Anticommutation bounds for the Kitaev model in a field on a 16-site fragment of the honeycomb lattice

With Pauli matrices X, Y, Z on 16 sites, H is the sum of
2XᵢXⱼ on i–j = 1–5, 6–7, 8–12, 9–13, 11–16
YᵢYⱼ on i–j = 2–6, 3–7, 4–8, 5–9, 10–15, 11–12
3ZᵢZⱼ on i–j = 3–4, 6–10, 7–11, 8–9, 13–14, 15–16
−Zᵢ on every site
Bound its lowest eigenvalue E₀.

Bounds, including those on the stars' eigenvalues, are rounded outwards (lower ones down, upper ones up). Percentages come from the printed bounds.

The 33 terms alone give E₀ ≥ −5×2 − 22×1 − 6×3 = −50. If strings P anticommute in pairs, (Σ cP)² = Σ c². Split H into such groups, and add up their minima:
  2X₁X₅ + Y₅Y₉ − Z₅ ≥ −√6
  2X₆X₇ + Y₂Y₆ + 3Z₆Z₁₀ ≥ −√14
  2X₈X₁₂ + Y₄Y₈ + 3Z₈Z₉ ≥ −√14
  2X₉X₁₃ + 3Z₁₃Z₁₄ ≥ −√13
  2X₁₁X₁₆ + Y₁₁Y₁₂ + 3Z₇Z₁₁ ≥ −√14
  Y₃Y₇ + 3Z₃Z₄ ≥ −√10
  Y₁₀Y₁₅ + 3Z₁₅Z₁₆ ≥ −√10
  the 15 terms left, one by one, ≥ −15
So E₀ ≥ −√6 − 3×√14 − √13 − 2×√10 − 15×1 ≥ −38.605.

Halving some terms between two groups does better:
  X₁X₅ + 0.5Y₅Y₉ − Z₅ ≥ −1.5
  X₁X₅ − Z₁ ≥ −√2
  X₆X₇ + Y₂Y₆ + 3Z₆Z₁₀ ≥ −√11
  X₆X₇ + 0.5Y₃Y₇ − Z₇ ≥ −1.5
  X₈X₁₂ + Y₄Y₈ + 3Z₈Z₉ ≥ −√11
  X₈X₁₂ + 0.5Y₁₁Y₁₂ − Z₁₂ ≥ −1.5
  X₉X₁₃ + 0.5Y₅Y₉ − Z₉ ≥ −1.5
  X₉X₁₃ + 3Z₁₃Z₁₄ ≥ −√10
  X₁₁X₁₆ + 0.5Y₁₁Y₁₂ + 3Z₇Z₁₁ ≥ −√10.25
  X₁₁X₁₆ + 3Z₁₅Z₁₆ ≥ −√10
  0.5Y₃Y₇ + 3Z₃Z₄ ≥ −√9.25
  0.5Y₁₀Y₁₅ − Z₁₀ ≥ −√1.25
  0.5Y₁₀Y₁₅ − Z₁₅ ≥ −√1.25
  the 9 terms left, one by one, ≥ −9
So E₀ ≥ −4×1.5 − √2 − 2×√11 − 2×√10 − √10.25 − √9.25 − 2×√1.25 − 9×1 ≥ −37.852.

Or split H into stars, each with the field on a site and half of each of its bonds. Their lowest eigenvalues are at least −1.415 for {1}, −1.119 for {2}, −2.55 for {3,4,10,15}, −1.5 for {5,12}, −2.739 for {6,7,8,9,11}, −2.693 for {13,16} and −2.5 for {14}, so E₀ ≥ −37.315.

From above, take a stabilizer state with Z₁ = Z₂ = Z₄ = Z₅ = Z₇ = Z₈ = Z₁₀ = Z₁₂ = Z₁₃ = Z₁₆ = +1 and Z₃Z₄ = Z₆Z₁₀ = Z₇Z₁₁ = Z₈Z₉ = Z₁₃Z₁₄ = Z₁₅Z₁₆ = −1. Then Z₃ = Z₃Z₄·Z₄ = −1 (frustrated), Z₆ = Z₆Z₁₀·Z₁₀ = −1 (frustrated), Z₉ = Z₈Z₉·Z₈ = −1 (frustrated), Z₁₁ = Z₇Z₁₁·Z₇ = −1 (frustrated), Z₁₄ = Z₁₃Z₁₄·Z₁₃ = −1 (frustrated) and Z₁₅ = Z₁₅Z₁₆·Z₁₆ = −1 (frustrated). The other 11 terms average 0, as each anticommutes with one of these (X₁X₅ with Z₁, X₆X₇ with Z₇, X₈X₁₂ with Z₈, X₉X₁₃ with Z₁₃, X₁₁X₁₆ with Z₁₆, Y₂Y₆ with Z₂, Y₃Y₇ with Z₇, Y₄Y₈ with Z₄, …). So E₀ ≤ −6×3 − 10×1 + 6×1 = −22.

A Lanczos vector on 65,536 states certifies E₀ ≤ −25.38188. Relative to that upper bound, the groups are 49% off, the stars 47% and the stabilizer state 13%. A moment bound minimizes ⟨H⟩ requiring only ⟨O†O⟩ ≥ 0, for O in the span of 1 and:
  the 48 single Paulis (182 moments after symmetry): E₀ ≥ −35.422, 40% off
  the 33 terms, knowing only which anticommute (Lovász): E₀ ≥ −36.968, 46% off
  the terms, with their true products (498 moments): E₀ ≥ −26.703, 5.2% off
  + all strings on a site or bond (1720 moments, 2 s): E₀ ≥ −25.894, 2.0% off
  + products of touching terms (2263 moments, 3 s): E₀ ≥ −25.452, 0.28% off

Uncertified means of each type of term:
term | Lovász | last relaxation | a ground state
XX | −0.411 | −0.512 | −0.507
YY | −0.230 | −0.252 | −0.231
ZZ | −0.938 | −0.840 | −0.850
Z | 0.912 | 0.231 | 0.227